A sum of squares for two coupled anharmonic coordinates

(a) A particle in two dimensions has H = −∇² + V with V = 9x⁴ − 4xy + y²/2 (ħ²/2m = 1). E₀ is its lowest energy. Enclose E₀ between a sum of squares and a Gaussian.
(b) As in (a), with V = 9x⁴ − 4xy + 2y².
(c) As in (a), with V = 9x⁴ − 4xy + 4y².

Bounds are rounded outwards (lower ones down, upper ones up). Gaps and percentages come from the rounded numbers as printed.

(a) For any real vector field W, H = ΣAᵢ†Aᵢ + U with Aᵢ = ∂ᵢ + Wᵢ and U = V + div W − |W|². So E₀ ≥ min U.

W = (x, 0) has div W = 1 and |W|² = x², so
  U = 9x⁴ − x² − 4xy + y²/2 + 1
    = 9(x² − 1/2)² + 8(x − y/4)² − 5/4
and E₀ ≥ −5/4 = −1.25.

W = (8x/3 − 2y/3, y/6 − 2x/3) has div W = 17/6 and |W|² = 68x²/9 − 34xy/9 + 17y²/36, so
  U = 9x⁴ − 68x²/9 − 2xy/9 + y²/36 + 17/6
    = 9(x² − 4/9)² + (4/9)(x − y/4)² + 19/18
and E₀ ≥ 19/18 > 1.05.

Upper bound. Let ψ² be Gaussian with covariance C = [[α, κ], [κ, β]] and mean 0, so that its kinetic energy is tr C⁻¹/4. Here ⟨V⟩ = 27α² − 4κ + β/2. With α = 1/6, β = 4/3 and κ = 1/6, E₀ ≤ (12/7 + 3/14) + (3/4 − 2/3 + 2/3) = 75/28 < 2.68.

So 1.05 ≤ E₀ ≤ 2.68, a gap of 38% of the zero-point energy (4.29). Numerically (uncertified) E₀ ≈ 2.513. On the same scale the lower bounds −1.25 and 1.05 miss it by 88% and 34%, and the upper by 3.9%.

(b) W = (x, y) has div W = 2 and |W|² = x² + y², so
  U = 9x⁴ − x² − 4xy + y² + 2
    = 9(x² − 5/18)² + 4(x − y/2)² + 47/36
and E₀ ≥ 47/36 > 1.30.

W = (2x − 5y/8, 5y/4 − 5x/8) has div W = 13/4 and |W|² = 281x²/64 − 65xy/16 + 125y²/64, so
  U = 9x⁴ − 281x²/64 + xy/16 + 3y²/64 + 13/4
    = 9(x² − 33/128)² + (1/4)(x + y/8)² + 11y²/256 + 43447/16384
and E₀ ≥ 43447/16384 > 2.65.

Upper bound. Here ⟨V⟩ = 27α² − 4κ + 2β. With α = 1/6, β = 1/3 and κ = 1/30, E₀ ≤ (75/49 + 75/98) + (3/4 − 2/15 + 2/3) = 10523/2940 < 3.58.

So 2.65 ≤ E₀ ≤ 3.58, a gap of 26% of the zero-point energy (3.61). Numerically (uncertified) E₀ ≈ 3.497. On the same scale the lower bounds 1.30 and 2.65 miss it by 61% and 23%, and the upper by 2.3%.

(c) W = (3x/2, 3y/2) has div W = 3 and |W|² = 9x²/4 + 9y²/4, so
  U = 9x⁴ − 9x²/4 − 4xy + 7y²/4 + 3
    = 9(x² − 19/72)² + (5/2)(x − 4y/5)² + 3y²/20 + 1367/576
and E₀ ≥ 1367/576 > 2.37.

W = (2x − y/2, 15y/8 − x/2) has div W = 31/8 and |W|² = 17x²/4 − 31xy/8 + 241y²/64, so
  U = 9x⁴ − 17x²/4 − xy/8 + 15y²/64 + 31/8
    = 9(x² − 1/4)² + (1/4)(x − y/4)² + 7y²/32 + 53/16
and E₀ ≥ 53/16 > 3.31.

Upper bound. Here ⟨V⟩ = 27α² − 4κ + 4β. With α = 1/6, β = 1/4 and κ = 1/30, E₀ ≤ (225/146 + 75/73) + (3/4 − 2/15 + 1) = 18331/4380 < 4.19.

So 3.31 ≤ E₀ ≤ 4.19, a gap of 21% of the zero-point energy (4.16). Numerically (uncertified) E₀ ≈ 4.132. On the same scale the lower bounds 2.37 and 3.31 miss it by 42% and 20%, and the upper by 1.4%.